Choosing operators to bound an ionization energy: 5 electrons in 5 orbitals of the radical [CH2]CN=C

The radical C₃H₆N (SMILES [CH2]CN=C, with its heavy atoms numbered from the left). Bond lengths in Å: N–C4 1.25; C4–H9 1.08. We keep 5 electrons in 5 localized ROHF/6-31G orbitals of the doublet, and freeze the other 26. Filled in the mean field: 1 = σ(C4–H9), 2 = π(N–C4). Half filled: 3 = p(C1). Empty: 4 = π*(N–C4), 5 = σ*(C4–H9).

Let a_p and b_p remove an up and a down electron from orbital p, and E_pq = a_p†a_q + b_p†b_q. Then H = Σ h_pq E_pq + ½ Σ (pq|rs) (E_pq E_rs − δ_qr E_ps) is defined by these rounded integrals, with h_pq = h_qp and (pq|rs) = (qp|rs) = (rs|pq). Any others are set to zero. That can drop small repulsion integrals. With that and the rounding, this H is only a model of the active space. Energies are in millihartree.
h11 = −2273, h22 = −1872, h33 = −1061, h44 = −1592, h55 = −1357, h12 = 4, h13 = 2, h14 = −2, h15 = −160, h23 = −40, h24 = 111, h25 = 2, h34 = 60, h35 = −8, h45 = −1
(11|11) = 697, (11|22) = 374, (11|33) = 145, (11|44) = 410, (11|55) = 644, (22|22) = 491, (22|33) = 201, (22|44) = 504, (22|55) = 372, (33|33) = 543, (33|44) = 200, (33|55) = 147, (44|44) = 540, (44|55) = 407, (55|55) = 644
(12|12) = 18, (14|14) = 27, (15|15) = 158, (23|23) = 4, (24|24) = 158, (25|25) = 11, (34|34) = 5, (45|45) = 18
(11|13) = −9, (11|15) = 8, (11|23) = 23, (11|24) = −102, (11|34) = −23, (11|35) = 7, (22|15) = 75, (22|23) = 18, (22|24) = 42, (22|34) = −13, (33|12) = −2, (33|13) = 6, (33|14) = 3, (33|15) = 15, (33|23) = −21, (33|24) = 28, (33|34) = 28, (33|35) = −3, (44|15) = 90, (44|23) = 21, (44|24) = 31, (44|34) = −15, (55|13) = −8, (55|15) = −9, (55|23) = 22, (55|24) = −94, (55|34) = −22, (55|35) = 7
(12|13) = 3, (12|14) = −21, (12|25) = 12, (12|35) = 2, (12|45) = −15, (13|14) = −3, (13|15) = 3, (13|24) = 3, (13|25) = 2, (13|45) = −2, (14|25) = −15, (14|35) = −2, (14|45) = 19, (15|23) = 6, (15|24) = −35, (15|34) = −7, (15|35) = −4, (23|24) = −8, (23|34) = −2, (24|34) = 13, (24|35) = −2, (25|35) = 2, (25|45) = −14, (35|45) = −2

Let E₁ be the lowest energy of this finite-basis H for 5 electrons with total spin 1/2 (sector 1), and E₂ that for 4 electrons with total spin 1 (sector 2), in the same orbitals. To bound E₂ − E₁ we need both energies from both sides. ⟨H⟩ is linear in the moments γ_pq = ⟨E_pq⟩ and Γ(pq|rs) = ⟨E_pq E_rs⟩ − δ_qr γ_ps, the spin-free one- and two-electron reduced density matrices (RDMs). As H is real, we can take the state to be real, with γ_pq = γ_qp and Γ(pq|rs) = Γ(rs|pq) = Γ(qp|sr). Minimizing ⟨H⟩ over all values of the moments that meet a chosen set of necessary conditions is a semidefinite program, and gives a lower bound (the variational 2-RDM method, or bootstrap).

Our operators are the excitations E_pq, the triplet excitations M_pq = √6 b_p†a_q, the singlet pairs S_pq = b_q a_p + b_p a_q, the triplet pairs T_pq = √6 a_q a_p, the hole pairs S† and T†, and c_p = √2 a_p and c†. The square roots only clear fractions. Averaging a state over all directions of its spin leaves γ and Γ unchanged, so we always do so, for trial states too. Then γ and Γ determine the averages of our operators' products. Normal ordering gives
⟨E_pq†E_rs⟩ = δ_pr γ_qs + Γ(qp|rs)
⟨M_pq†M_rs⟩ = 3δ_pr γ_qs − Γ(qp|rs) − 2Γ(qs|rp)
⟨S_pq†S_rs⟩ = Γ(pr|qs) + Γ(ps|qr)
For holes, add 2δ_pq w_rs + 2δ_rs w_pq − δ_ps w_rq − δ_rq w_ps to each Γ(pq|rs), where w = δ − γ.

The N-representability conditions that we impose are:
- Sum rules, two for the number of electrons and one for the total spin: in sector 1, Σ γ_pp = 5, Σ_r Γ(pq|rr) = 4γ_pq and Σ Γ(pq|qp) = −4, and in sector 2, Σ γ_pp = 4, Σ_r Γ(pq|rr) = 3γ_pq and Σ Γ(pq|qp) = −4.
- Box bounds: 0 ≤ γ_pp ≤ 2, 0 ≤ Γ(pp|qq) ≤ 4, and any other γ is within ±1 and Γ within ±2.
- ⟨A†A⟩ ≥ 0 for each single operator A above.
- The square O†O has ⟨O†O⟩ ≥ 0 for every real combination O of the operators in a chosen basis, so that their moment matrix ⟨A†B⟩ is positive semidefinite. It has a block for each type of operator, and the constant 1 counts as type E. Complete blocks give the P (S, T), Q (S†, T†) and G (E, M) conditions.

This H is small enough to diagonalize, so we do that first. To make a trial state for each sector, we take the main kets of its exact lowest state, and optimize and round their amplitudes. Each trial state, which we don't normalize, gives an upper bound. In its kets, pq creates the singlet pair a_p†b_q† + a_q†b_p†, pp creates a_p†b_p†, and a lone p creates a_p†.
ψ₁ = 200|11 22 3⟩ − 41|11 44 3⟩ − 17|22 55 3⟩ + 5|11 44 2⟩ − 4|12 45 3⟩ + 4|44 55 3⟩ − 3|11 33 4⟩ − 3|22 44 3⟩ + |15 24 3⟩
Its energy is U₁ ≈ −6064.425, and its correlation energy, counted from its first ket, is 49. The orbitals hold 1.98, 1.92, 1.00, 0.08 and 0.02 electrons.

ψ₂ = 100|11 2 3⟩ − 13|11 3 4⟩ − 8|55 2 3⟩ − 6|11 2 4⟩ + 6|15 2 3⟩ − 3|15 3 4⟩ + 3|22 3 4⟩ − 3|44 2 3⟩ + |12 3 5⟩ − |14 3 5⟩
Its energy is U₂ ≈ −5595.412, and its correlation energy, counted from the determinant of its most occupied natural orbitals, is 15.3. The orbitals hold 1.97, 0.98, 1.00, 0.02 and 0.02 electrons, each rounded separately. We also solve each sector with complete blocks beforehand, and use those bounds and the exact energies to decide when to stop.

Each sector's gap is its U minus its lower bound, a gain is a rise of that bound, and the window on E₂ − E₁ is the sum of the two gaps. We use one basis for both sectors. We start from 79 operators, and add 5 by a quick search in sector 1 that, after each solve, takes the candidate with the highest estimated gain per operator. That gives this basis:
Complete blocks: c, c†
Block E: all but E31, E32, E35, E43 and E53
Block M: all but M23, M31, M32, M34, M43 and M53
Block S: all but S13, S23, S34 and S35
Block S†: all but S13†, S23†, S34† and S35†
Block T: all but T13, T23, T34 and T35
Block T†: all but T13†, T23†, T34† and T35†
The bounds are then −6081.71 and −5614.69.

At each step we look for single operators or groups of up to three that would rule out either sector's minimizer, and shortlist them by cheap estimates that use the trial states. We try each candidate by solving both sectors again, and keep the one that narrows the window most per operator. Those that we show or work through are picked afterwards: the winner, the best for each sector alone, and a sample that favours the better ones. We give each with the lowest eigenvalue that its block would have at each sector's minimizer. It can gain only where that is negative. Choices are made before rounding, and ties or very near ties are broken arbitrarily. Gains, losses and computed bounds follow from the rounded gaps, so a very small gain or loss shows as zero. Moments, matrix entries, weights and other diagnostics are each rounded from unrounded values, so they can disagree in the last digits, or show as zero when small. Numbers are computed in floating point unless they are called proved. Proved bounds are rounded outwards, and their differences come from the printed numbers. By the minimizer we mean the optimal moments, taken near their analytic centre if they aren't unique.

The dual solution is a certificate: it writes ⟨H⟩ as the bound plus nonnegative terms, such as weighted squares. A term's slack is its value in ψ, so the slacks add up to the gap and show where the bound, or ψ, falls short. In a tight certificate, an operator's square can therefore have a large weight only if the operator nearly annihilates ψ. A certificate's split into squares isn't unique, so squares that we quote in different places can come from different splits.

Step 1. The gaps are 17.28 and 19.28. We try 18 candidates, and show 7.
Sector 2. Slack in each block or other part of the certificate, leaving out any that rounds to zero: single operators 1.1, E 11.6, M 4.2, S 1.6, S† 0.7, T 0.1.
Sector 2. Terms with most slack, taking at most one from each block: the square of E23 − 0.82 E34 + 0.67 E11 − 2.17 + … with weight 77 has 6.4; the square of M35 + 0.31 M13 − 0.25 M15 − 0.18 M14 + … with weight 25 has 3.2.
The minimizer in sector 2 has Γ(14|35) = 0.51 (0.00 in ψ₂; coefficient −4 in ⟨H⟩, counting every term with this moment) and Γ(11|33) = 1.90 (1.97 in ψ₂). For A = S13† and B = S45†,
⟨A†A⟩ = 2 − γ11 − γ33 + Γ(11|33) + Γ(13|31) = 0.02
⟨A†B⟩ = Γ(14|35) + Γ(15|34) = 0.49, ⟨B†B⟩ = 2 − γ44 − γ55 + Γ(44|55) + Γ(45|54) = 1.91
So O = A − 0.2B has ⟨O†O⟩ = −0.10, against 0.091 in ψ₂.
add | eigenvalue in sector 1 | in sector 2 | gain in sector 1 | in sector 2
E53 | −0.55 | −0.44 | 3.48 | 3.83
M31 | −0.069 | −0.033 | 1.03 | 0.55
M43 | −1.0 | −0.58 | 5.89 | 2.42
S13 | −0.088 | −0.28 | 0.93 | 2.39
S23 | −0.60 | −0.61 | 5.11 | 4.85
S13† | −0.058 | −0.17 | 1.40 | 1.56
S35† | −0.13 | −0.030 | 1.62 | 0.38
We keep S23, which takes a singlet pair from π(N–C4) and p(C1). The new certificate in sector 1 has S23 in the square of S45 − 0.99 S44 + 0.3 S33 − 0.09 S23 + …, with weight 35, and its cross terms with S23 supply 12 of the coefficient 26 of Γ(24|34) in ⟨H⟩.

Step 2. The gaps are 12.17 and 14.43. We try 18 candidates, and show 9.
Sector 2. Slack by part: single operators 1.0, E 7.1, M 3.8, S 1.6, S† 0.8, T 0.1.
Sector 2. Terms with most slack: the square of E23 + 0.94 E11 + 0.85 E55 − 2.35 + … with weight 52 has 3.1; the square of M35 − 0.4 M15 + 0.33 M13 + 0.17 M12 + … with weight 22 has 2.9; the square of S35 with weight 99 has 1.0.
Sector 2. The off-diagonal moments that lower the minimizer's energy most, relative to ψ₂, are γ34 = −0.15 (−0.06 in ψ₂; coefficient 120 in ⟨H⟩), Γ(11|24) = 0.30 (0.25 in ψ₂; coefficient −204 in ⟨H⟩), Γ(15|15) = −0.21 (−0.15 in ψ₂; coefficient 158 in ⟨H⟩) and Γ(24|24) = −0.032 (0.000 in ψ₂; coefficient 158 in ⟨H⟩).
The minimizer in sector 2 has Γ(23|34) = 0.06 (−0.13 in ψ₂; coefficient −4 in ⟨H⟩), γ22 = 1.01, γ24 = 0.15, γ44 = 0.05, Γ(23|32) = −0.93 and Γ(34|43) = −0.02. For O = E34 − 0.9 E32,
⟨O†O⟩ = [γ44 + Γ(34|43)] + 0.81[γ22 + Γ(23|32)] − 1.8[γ24 + Γ(23|34)] = 0.03 + 0.06 − 0.38 = −0.29, against 0.010 in ψ₂.
add | eigenvalue 1 | eigenvalue 2 | gain 1 | gain 2
E32 | −0.13 | −0.22 | 3.88 | 2.41
M32 | −0.38 | −0.028 | 3.41 | 0.17
M34 | −0.19 | −0.21 | 2.51 | 1.18
S13 | −0.16 | −0.32 | 0.96 | 3.13
S35 | −0.088 | −0.065 | 1.46 | 1.49
S13† | −0.10 | −0.19 | 1.28 | 1.94
S35† | −0.094 | −0.023 | 1.25 | 0.43
T13 | −0.025 | −0.16 | 0.05 | 1.39
T23† | −0.069 | 0.029 | 0.41 | 0.00
We keep E32, which moves an electron from π(N–C4) to p(C1).

Step 3. The gaps are 8.29 and 12.02. We try 21 candidates, and show 9.
The minimizer in sector 2 has Γ(14|35) = 0.46 (0.00 in ψ₂; coefficient −4 in ⟨H⟩), Γ(12|35) = −0.27 (0.00 in ψ₂; coefficient 4 in ⟨H⟩), γ11 = 1.95, γ55 = 0.03, Γ(12|21) = −1.00, Γ(12|41) = −0.14, Γ(14|41) = −0.04 and Γ(35|53) = −0.03. For O = E35 + 0.2 E21 − 0.2 E41,
⟨O†O⟩ = [γ55 + Γ(35|53)] + 0.04[γ11 + Γ(12|21)] + 0.04[γ11 + Γ(14|41)] + 0.4Γ(12|35) − 0.4Γ(14|35) − 0.08Γ(12|41) = 0.000 + 0.038 + 0.076 − 0.108 − 0.184 + 0.011 = −0.167, against 0.14 in ψ₂.
add | eigenvalue 1 | eigenvalue 2 | gain 1 | gain 2
E35 | −0.11 | −0.22 | 1.19 | 2.74
E43 | −0.089 | −0.036 | 1.23 | 2.06
M31 | −0.037 | −0.027 | 0.67 | 0.39
M43 | −0.027 | −0.34 | 0.24 | 1.38
M53 | −0.062 | −0.15 | 0.65 | 1.70
S13 | −0.038 | −0.27 | 0.26 | 2.78
S35 | −0.086 | −0.12 | 1.16 | 1.86
S23† | −0.11 | −0.050 | 0.41 | 0.76
T13 | −0.018 | −0.12 | 0.03 | 0.87
We keep E35, which moves an electron from σ*(C4–H9) to p(C1). Since E35 takes an electron from the nearly empty σ*(C4–H9), it nearly annihilates ψ₂, and its square averages to only 0.010 there. The new certificate in sector 2 has E35 in the square of E35 + 0.59 E12 − 0.42 E15 − 0.61 + …, with weight 32.

Step 4. The gaps are 7.10 and 9.28. We try 21 candidates, and show 7.
Sector 1. Terms with most slack: the square of M35 − 0.56 M11 + 0.41 M13 + 0.26 M55 + … with weight 23 has 1.8; the square of E11 + 0.96 E55 + 0.68 E44 − 3.19 + … with weight 216 has 1.5.
Sector 1. Off the diagonal, the energy is lowered most by Γ(11|34) = 0.13 (−0.01 in ψ₁; coefficient −46 in ⟨H⟩), Γ(15|15) = −0.198 (−0.169 in ψ₁; coefficient 158 in ⟨H⟩) and Γ(15|34) = 0.24 (0.00 in ψ₁; coefficient −14 in ⟨H⟩).
Sector 2. Slack by part: single operators 0.5, E 6.1, M 0.6, S 1.2, S† 0.8, T 0.1.
Sector 2. Terms with most slack: the square of E34 − 0.76 E23 − 0.74 E55 + 2.22 + … with weight 61 has 2.3; the square of S25 − 0.29 S45 − 0.08 S14 + 0.07 S55 + … with weight 78 has 0.6.
The minimizer in sector 2 has Γ(15|34) = 0.11 (0.00 in ψ₂; coefficient −14 in ⟨H⟩) and Γ(14|35) = 0.08 (0.00 in ψ₂; coefficient −4 in ⟨H⟩). For A = S45, B = S14 and C = S13,
⟨A†A⟩ = Γ(44|55) + Γ(45|54) = 0.006
⟨A†B⟩ = Γ(14|45) + Γ(15|44) = 0.009, ⟨B†B⟩ = Γ(11|44) + Γ(14|41) = 0.03
⟨A†C⟩ = Γ(14|35) + Γ(15|34) = 0.18, ⟨B†C⟩ = Γ(11|34) + Γ(13|41) = −0.12, ⟨C†C⟩ = Γ(11|33) + Γ(13|31) = 0.91
So O = A − 0.5B − 0.3C has ⟨O†O⟩ = −0.058, against 0.073 in ψ₂.
add | eigenvalue 1 | eigenvalue 2 | gain 1 | gain 2
E43 | −0.071 | −0.044 | 2.05 | 2.31
M23 | −0.14 | −0.0094 | 0.59 | 0.08
M43 | −0.025 | −0.063 | 0.45 | 0.63
S13 | −0.052 | −0.055 | 0.88 | 0.84
S35 | −0.018 | −0.034 | 0.28 | 1.22
S34† | −0.028 | −0.0086 | 0.35 | 0.12
T23†, T34†, T35† | −0.0079 | 0.042 | 0.07 | 0.00
We keep E43, which moves an electron from p(C1) to π*(N–C4). To see why E23 and E43 go together, note that E23|11 3 4⟩ = E43|11 2 3⟩. These kets have amplitudes −13 and 100 in ψ₂, so they cancel in E23 + 0.13 E43. Its square averages to 0.00089 in ψ₂, against 0.018 for E23 alone. The new certificate in sector 2 has E43 in the square of E23 + 0.7 E11 − 0.46 E15 + 0.16 E43 − 1.67 + …, with weight 63, and its cross terms with E43 supply −9.2 of the coefficient −14 of Γ(15|34) in ⟨H⟩.

Step 5. The gaps are 5.05 and 6.97. We try 23 candidates, and show 8.
Sector 1. Terms with most slack: the square of E45 − 0.91 E13 + 0.72 E11 − 1.66 + … with weight 15 has 0.8; the square of M11 − 0.78 M13 − 0.61 M35 − 0.49 M55 + … with weight 16 has 0.8.
Sector 2. Off the diagonal, the energy is lowered most by Γ(15|15) = −0.19 (−0.15 in ψ₂; coefficient 158 in ⟨H⟩), Γ(24|24) = −0.025 (0.000 in ψ₂; coefficient 158 in ⟨H⟩) and γ34 = −0.082 (−0.058 in ψ₂; coefficient 120 in ⟨H⟩).
The minimizer in sector 2 has Γ(33|34) = −0.021 (0.000 in ψ₂; coefficient 56 in ⟨H⟩), Γ(33|33) = 0, Γ(33|44) = 0.02 and Γ(34|43) = −0.02. For O = S33 + S34,
⟨O†O⟩ = 2Γ(33|33) + [Γ(33|44) + Γ(34|43)] + 4Γ(33|34) = 0.000 + 0.000 − 0.084 = −0.084, against 0.0010 in ψ₂.
add | eigenvalue 1 | eigenvalue 2 | gain 1 | gain 2
E31 | −0.041 | −0.0067 | 0.78 | 0.28
M23 | −0.16 | −0.014 | 0.27 | 0.14
S13 | −0.023 | −0.033 | 0.29 | 0.57
S34 | −0.051 | −0.057 | 0.27 | 0.91
S35 | −0.019 | −0.026 | 0.03 | 0.57
S13† | −0.0035 | −0.010 | 0.02 | 0.14
T23, T34 | −0.032 | −0.011 | 0.17 | 0.42
T13†, T34†, T35† | −0.0079 | 0.026 | 0.08 | 0.00
We keep S34, which takes a singlet pair from p(C1) and π*(N–C4). Since S34 takes an electron from the nearly empty π*(N–C4), it nearly annihilates ψ₂, and its square averages to only 0.0010 there. The new certificate in sector 2 has S34 in the square of S34 + 0.48 S33 + 0.33 S15 + 0.1 S24 + …, with weight 45, and its cross terms with S34 supply 8.7 of the coefficient 26 of Γ(24|43) in ⟨H⟩.

Step 6. The gaps are 4.78 and 6.06. We try 19 candidates, and show 6.
Sector 1. Slack by part: E 2.60, M 1.56, S 0.27, S† 0.08, T 0.24, T† 0.03.
The minimizer in sector 2 has Γ(35|53) = −0.022 (−0.011 in ψ₂; coefficient 0 in ⟨H⟩), Γ(15|43) = −0.016 (−0.008 in ψ₂; coefficient −14 in ⟨H⟩), Γ(13|45) = 0.0006 (0.0040 in ψ₂; coefficient −4 in ⟨H⟩), Γ(11|44) = 0.049, Γ(14|41) = −0.028 and Γ(33|55) = 0.022. For O = S35 + 0.5 S14,
⟨O†O⟩ = [Γ(33|55) + Γ(35|53)] + 0.25[Γ(11|44) + Γ(14|41)] + [Γ(13|45) + Γ(15|43)] = 0.0000 + 0.0053 − 0.0154 = −0.0101, against 0.012 in ψ₂.
add | eigenvalue 1 | eigenvalue 2 | gain 1 | gain 2
E31 | −0.043 | −0.0050 | 0.75 | 0.21
E53 | −0.025 | −0.021 | 0.49 | 0.79
M32 | −0.057 | −0.00049 | 0.49 | 0.01
S35 | −0.025 | −0.015 | 0.08 | 0.57
T34 | −0.00020 | −0.0087 | 0.01 | 0.14
T13†, T34†, T35† | −0.0052 | 0.022 | 0.02 | 0.00
We keep E53, which moves an electron from p(C1) to σ*(C4–H9).

Step 7. The gaps are 4.29 and 5.27. We try 18 candidates, and show 7.
The minimizer in sector 1 has Γ(13|25) = −0.168 (0.00 in ψ₁; coefficient 4 in ⟨H⟩), γ11 = 1.98, γ55 = 0.020, Γ(13|31) = −0.97 and Γ(25|52) = −0.017. For O = E25 + 0.2 E31,
⟨O†O⟩ = [γ55 + Γ(25|52)] + 0.04[γ11 + Γ(13|31)] + 0.4Γ(13|25) = 0.003 + 0.040 − 0.067 = −0.024, against 0.041 in ψ₁.
add | eigenvalue 1 | eigenvalue 2 | gain 1 | gain 2
E31 | −0.044 | −0.010 | 1.14 | 0.40
M32 | −0.053 | −0.00095 | 0.51 | 0.02
M53 | −0.00039 | −0.0066 | 0.02 | 0.05
S35 | −0.031 | −0.013 | 0.06 | 0.42
S13† | −0.0012 | −0.0055 | 0.00 | 0.02
T13† | −0.0054 | 0.025 | 0.01 | 0.00
T23† | −0.0021 | 0.026 | 0.04 | 0.00
We keep E31, which moves an electron from σ(C4–H9) to p(C1).

Step 8. The gaps are 3.15 and 4.87. We try 19 candidates, and show 10.
Sector 2. Slack by part: single operators 0.24, E 3.66, M 0.32, S 0.43, S† 0.16, T 0.06.
Sector 2. Terms with most slack: the square of E12 − 0.85 E14 + 0.77 E25 − 0.4 E15 + … with weight 47 has 0.9; the square of M15 − 0.28 M44 − 0.13 M24 + 0.13 M55 + … with weight 53 has 0.31.
The minimizer in sector 1 has Γ(44|44) = 0.088 (0.082 in ψ₁) and Γ(34|44) = −0.008 (−0.003 in ψ₁; coefficient −30 in ⟨H⟩). For A = M44 and B = M34,
⟨A†A⟩ = 3γ44 − 3Γ(44|44) = 0.0006
⟨A†B⟩ = −3Γ(34|44) = 0.024, ⟨B†B⟩ = 3γ44 − 2Γ(33|44) − Γ(34|43) = 0.13
So O = A − 0.2B has ⟨O†O⟩ = −0.0038, against 0.0082 in ψ₁.
add | eigenvalue 1 | eigenvalue 2 | gain 1 | gain 2
M23 | −0.0038 | −0.0074 | 0.02 | 0.21
M34 | −0.0048 | −0.00065 | 0.07 | 0.02
M43 | −0.0062 | −0.018 | 0.12 | 0.20
S35 | −0.0053 | −0.0095 | 0.01 | 0.24
S13†, S23†, S34† | −0.026 | −0.024 | 0.14 | 0.08
S34† | −0.0088 | −0.00038 | 0.06 | 0.01
S35† | −0.00062 | −0.00014 | 0.01 | 0.01
T34, T35 | −0.0014 | −0.0012 | 0.02 | 0.03
T35 | −0.00014 | −0.00022 | 0.01 | 0.01
T23† | −0.0021 | 0.026 | 0.05 | 0.00
We keep M43, which moves an electron from p(C1) to π*(N–C4) and flips its spin.

With 8 operators added, the gaps are 3.03 and 4.67. We stop here, because little is left to gain in this way. Complete blocks would leave 2.458 and 4.01. This is what each of the earlier choices is now worth:
operators | loss in sector 1 if removed | in sector 2
S23 | 0.15 | 1.68
E32 | 3.70 | 0.82
E35 | 0.32 | 0.55
E43 | 1.96 | 2.01
S34 | 0.30 | 1.15
E53 | 0.48 | 0.68
E31 | 1.13 | 0.39

The sum-of-squares certificate for the conditions that we chose, rounded to rational numbers and verified in exact arithmetic, proves E₁ ≥ −6067.46. These are some of its main squares:
weight | operator | slack
477 | E11 + 0.98 E55 + 0.6 E44 − 3.16 + … | 0.23
392 | E15 + 0.12 E44 + 0.1 E22 − 0.19 + … | 0.30
181 | E24 + 0.39 E22 + 0.38 E44 − 0.77 + … | 0.18
125 | E22 + E44 + 0.1 E23 − 2 + … | 0.13
The sum E11 + E55 counts the electrons in σ(C4–H9) and σ*(C4–H9) together, and that number fluctuates much less than its parts: its variance is 0.00085 in ψ₁, against 0.032 for E11 alone.

The sum-of-squares certificate for the conditions that we chose, rounded to rational numbers and verified in exact arithmetic, proves E₂ ≥ −5600.09. These are some of its main squares:
weight | operator | slack
422 | E15 + 0.13 E22 + 0.11 E55 − 0.28 + … | 0.52
137 | E11 + 0.92 E55 − 0.91 E24 − 1.83 + … | 0.47
52 | M15 − 0.42 M44 + 0.14 M55 + 0.11 M11 + … | 0.26
40 | S11† + 0.1 S55† + 0.09 S15† − 0.07 S24† + … | 0.10
Note that E15|15 2 3⟩ = 2 |11 2 3⟩ and E15|12 3 5⟩ = |11 2 3⟩. In ψ₂, |15 2 3⟩, |12 3 5⟩ and |11 2 3⟩ have amplitudes 6, 1 and 100, so they cancel in E15 − 0.13. Its square averages to 0.016 in ψ₂, against 0.031 for E15 alone.

With the trial states, we have proved −6067.46 ≤ E₁ ≤ −6064.42 and −5600.09 ≤ E₂ ≤ −5595.41, and so 464.33 ≤ E₂ − E₁ ≤ 472.05. In particular, sector 1 is the lower. This holds for this rounded H, and is not a bound for the real molecule. Our earlier diagonalization gave E₂ − E₁ ≈ 468.94.